Contact forces on a line: energy bounds for AAAAABB with masses 1 : 1

Particles on a continuous line, at zero total momentum, have H = Σpᵢ²/2mᵢ − Σgᵢⱼ δ(xᵢ − xⱼ), with ħ = 1, masses m_A = 1 and m_B = 1, and couplings g_AA = 0, g_AB = 3 and g_BB = 1. Like particles are bosons. Bound the bottom E of the spectrum of AAAAABB, and test its stability.

Bounds given as decimals are rounded outwards (lower ones down, upper ones up), and decimal values of ε down. Percentages come from the printed numbers.

Pairs. If the kinetic energy is shared out as Σaᵢⱼpᵢⱼ², with pᵢⱼ conjugate to xᵢ − xⱼ, each attractive pair contributes at least −g²/4a. With μ the reduced mass, the naive a = 1/(12μ) drops the pairs' overall motion, and Hall and Post's a = (mᵢ + mⱼ)/(2μΣm) does not. Their optimized version also mixes spectators' momenta into each pᵢⱼ (particles are numbered alphabetically). Percentages are gaps to the best upper bound, relative to its size.
The attractive pairs AB and BB get a = (1/6, 1/6) and E ≥ 10 × (−27/2) − 3/2 = −273/2 (280%), or a = (2/7, 2/7) and E ≥ 10 × (−63/8) − 7/8 = −637/8 (121%). With p₁₆ = (p₁ − p₆)/2 − (23/126)(p₂ + p₃ + p₄ + p₅) − (13/126)p₇ and p₆₇ = (p₆ − p₇)/2, the shares can be a = (0.5359, 0.1560), rounded down, and E ≥ −43.59 (21%).

Orderings. Cut space into the orderings of the particles, and split each contact's g into shares y and y′ for the two orderings that meet there. In one ordering, give the particles numbers u that step up by y from left to right. Completing the squares |∂ᵢΨ + 2mᵢuᵢΨ|², with Σmu shifted to 0, absorbs those shares and leaves the energy ε = −2[Σmu² − (Σmu)²/Σm], so E ≥ min ε. One choice is y = g/2. Another is Barta's, 2mᵢuᵢ = −∂ᵢ ln ψ for ψ = exp(−Σκᵢⱼ|xᵢ − xⱼ|) with κ = μg, and then ε is ψ's local energy. Mirror images are counted together.
Here κ = 0 (AA), 3/2 (AB) and 1/2 (BB).
ordering | ε for y = g/2 | 2mu from ψ | its ε
AAAAABB | −9 | −3, −3, −3, −3, −3, 7, 8 | −79
AAAABAB | −279/7 | −3, −3, −3, −3, 4, 0, 8 | −58
AAAABBA | −23 | −3, −3, −3, −3, 4, 5, 3 | −43
AAABAAB | −279/7 | −3, −3, −3, 1, 0, 0, 8 | −46
AAABABA | −495/7 | −3, −3, −3, 1, 0, 5, 3 | −31
AAABBAA | −30 | −3, −3, −3, 1, 2, 3, 3 | −25
AABAAAB | −243/7 | −3, −3, −2, 0, 0, 0, 8 | −43
AABAABA | −423/7 | −3, −3, −2, 0, 0, 5, 3 | −28
AABABAA | −81 | −3, −3, −2, 0, 2, 3, 3 | −22
ABAAAAB | −171/7 | −3, −5, 0, 0, 0, 0, 8 | −49
ABAAABA | −45 | −3, −5, 0, 0, 0, 5, 3 | −34
BAAAAAB | −9 | −8, 0, 0, 0, 0, 0, 8 | −64
Halving is limited by AABABAA, where u = (0, 0, 3/2, 3, 9/2, 6, 6) and E ≥ −2[207/2 − 21²/7] = −81 (125%). Barta's choice is limited by AAAAABB, and gives E ≥ −79 (120%).

Best shares. Maximizing min ε, with y + y′ ≥ g at each contact, is a convex problem, whose solution is rounded here. The last column compares its multipliers with the orderings' probabilities in the best one-term trial state, each rounded so that they add up to 1.
ordering | y | ε | probability
AAAAABB | 0, 0, 0, 0, 3.34, 0.5 | −37.08 | 0.060 / 0.036
AAAABAB | 0, 0, 0, 2.37, −0.34, 2.44 | −36.96 | 0.078 / 0.058
AAAABBA | 0, 0, 0, 2.72, 0.5, 0.56 | −37.12 | 0.104 / 0.105
AAABAAB | 0, 0, 1.51, 0.63, 0, 2.67 | −37.05 | 0.087 / 0.072
AAABABA | 0, 0, 1.75, 0.28, 1.7, 0.33 | −36.92 | 0.118 / 0.131
AAABBAA | 0, 0, 2.03, 0.5, 1.3, 0 | −37.06 | 0.127 / 0.151
AABAAAB | 0, 0.71, 1.49, 0, 0, 2.82 | −37.02 | 0.086 / 0.078
AABAABA | 0, 0.88, 1.25, 0, 1.94, 0.18 | −37.19 | 0.121 / 0.141
AABABAA | 0, 1.06, 0.97, 0.97, 1.06, 0 | −36.74 | 0.066 / 0.082
ABAAAAB | −0.04, 2.29, 0, 0, 0, 2.93 | −37.05 | 0.074 / 0.067
ABAAABA | 0.07, 2.12, 0, 0, 2.12, 0.07 | −37.17 | 0.054 / 0.061
BAAAAAB | 3.04, 0, 0, 0, 0, 3.04 | −36.97 | 0.025 / 0.018
So E ≥ −37.19, and with six decimals in y, E ≥ −37.04 (3.0%, 0.1 s).

Upper bounds. The state exp(−Σ c × gap between neighbours) is continuous if each rate c depends only on the two groups that the gap separates, and an ordering then has weight Π1/c, as does its mirror image.
Barta's ψ has c = 3 (A|AAAABB), 8 (B|AAAAAB), 6 (AA|AAABB), 8 (AB|AAAAB), 15 (BB|AAAAA), 9 (AAA|AABB), 8 (AAB|AAAB) and 12 (ABB|AAAA), and the weighted mean of its ε gives E ≤ −34.30. Rates (3.8, 6.9, 7, 8.1, 13, 9.5, 8.8, 11) give −35.73, and a sum of six such terms gives −35.96 (6.1 s).

Result. The same method bounds the fragments, whose energies are the break-up thresholds. For the whole cluster, −37.04 ≤ E ≤ −35.96. The thresholds obey E(AAAABB) ≥ −28.43, E(AAABB) + E(AA) ≥ −20.26, E(AAAAAB) ≥ −13.53 and E(AAAAB) + E(AB) ≥ −12.76, and the rest are no lower than the last, so AAAAABB is stable by at least 7.5.